Spectral gap of a quantum graph with 14 vertices and 21 wires

The wires are AK, BF, CF, DK, EI, EJ, GK, HI, HK, IN of length 1; AB, AL, BC, BD, CE, DE, DG, FM, GH, HJ, JK of length 2. The Hamiltonian is −d²/dx², with ψ continuous and outgoing slopes that add up to zero at each vertex, so λ₁ = 0. Bound the gap λ₂. How far does it rise when two vertices are merged?

Bounds are rounded outwards (lower ones down, upper ones up). Percentages and ratios come from the printed bounds.

Cutting AL, FM or IN disconnects the graph, so rearrangement compares it only with an interval of the same length 32 (Nicaise): λ₂ ≥ π²/1024 ≥ 0.00963.

From above, take ψ linear on each wire, with A = 0, B = 5, C = 6, D = −2, E = −2, F = 8, G = −4, H = −4, I = −4, J = −4, K = −3, L = 0, M = 12, N = −4.

wire | ℓ | ∫ψ′² | ∫ψ | ∫ψ²
AB | 2 | 25/2 | 5 | 50/3
AK | 1 | 9 | −3/2 | 3
AL | 2 | 0 | 0 | 0
BC | 2 | 1/2 | 11 | 182/3
BD | 2 | 49/2 | 3 | 38/3
BF | 1 | 9 | 13/2 | 43
CE | 2 | 32 | 4 | 56/3
CF | 1 | 4 | 7 | 148/3
DE | 2 | 0 | −4 | 8
DG | 2 | 2 | −6 | 56/3
DK | 1 | 1 | −5/2 | 19/3
EI | 1 | 4 | −3 | 28/3
EJ | 1 | 4 | −3 | 28/3
FM | 2 | 8 | 20 | 608/3
GH | 2 | 0 | −8 | 32
GK | 1 | 1 | −7/2 | 37/3
HI | 1 | 0 | −4 | 16
HJ | 2 | 0 | −8 | 32
HK | 1 | 1 | −7/2 | 37/3
IN | 1 | 0 | −4 | 16
JK | 2 | 1/2 | −7 | 74/3
all | 32 | 113 | −3/2 | 1811/3

With its mean removed, λ₂ ≤ 113/(1811/3 − (−3/2)²/32) = 43392/231781 ≤ 0.1873.

On all such functions, ∫ψ′² − 0.18∫ψ² has the diagonal (1.7, 2.08, 1.7, 2.08, 2.64, 2.26, 1.7, 2.64, 2.82, 1.7, 4.14, 0.38, 0.38, 0.94) and the off-diagonals −1.03 for ℓ = 1 and −0.56 for ℓ = 2. Of its pivots 1.70, 1.90, 1.53, 1.90, 2.23, 0.255, 1.39, 2.41, 1.40, −0.391, 40.7, 0.242, 0.077, 0.135, one is negative, so these functions' gap exceeds 0.18. The rest of a general ψ vanishes at the vertices, adds its energy without a cross term, and costs at least π²/4. By Cauchy–Schwarz, 1/λ₂ ≤ 1/0.18 + 4/π², so λ₂ ≥ 0.1677. Dividing the wires into equal elements, the same two arguments give:

length | nodes | lower | upper | width/upper | time
1 | 25 | 0.1764 | 0.1797 | 1.8% | 3 ms
1/2 | 57 | 0.17684 | 0.17764 | 0.45% | 5 ms
1/4 | 121 | 0.17695 | 0.17715 | 0.11% | 10 ms
1/8 | 249 | 0.176977 | 0.177027 | 0.028% | 50 ms

On a wire of length ℓ, a solution of energy k² is fixed by its end values, which allows an exact count. The number of levels below k² is Σ⌊kℓ/π⌋ plus the number of negative Gaussian pivots of the vertex matrix with diagonal Σ cot kℓ and off-diagonals −1/sin kℓ.

Here every kℓ is below π, so only the pivots count.

k | pivots, A to N | count
0.42069 | 4.02, 4.47, 3.62, 4.47, 5.26, 0.506, 3.17, 5.69, 2.93, −2.44, 53.5, 0.552, 0.138, 0.00052 | 1
0.4207 | 4.02, 4.47, 3.62, 4.47, 5.26, 0.506, 3.17, 5.69, 2.93, −2.44, 53.5, 0.552, 0.138, −0.00022 | 2

The count alone gives 0.1769800 ≤ λ₂ ≤ 0.1769885, and its lower bound is 18 times the first one.

Merging is one constraint, so the new gap lies between λ₂ and λ₃. The same count gives λ₃ ≤ 0.2860, and is repeated for seven of the 91 pairs, starting where the trial ψ differs most.

merged | trial ψ at its vertices | new λ₂ ≥ | new λ₂ ≤ | change of midpoint
G with M | −4, 12 | 0.27290 | 0.27292 | +54%
F with N | 8, −4 | 0.26245 | 0.26246 | +48%
B with J | 5, −4 | 0.24815 | 0.24816 | +40%
C with M | 6, 12 | 0.19480 | 0.19481 | +10%
L with N | 0, −4 | 0.17942 | 0.17943 | +1.4%
E with G | −2, −4 | 0.18018 | 0.18019 | +1.8%
K with N | −3, −4 | 0.17780 | 0.17781 | +0.46%

Among these, the largest rise is 54%, for G with M.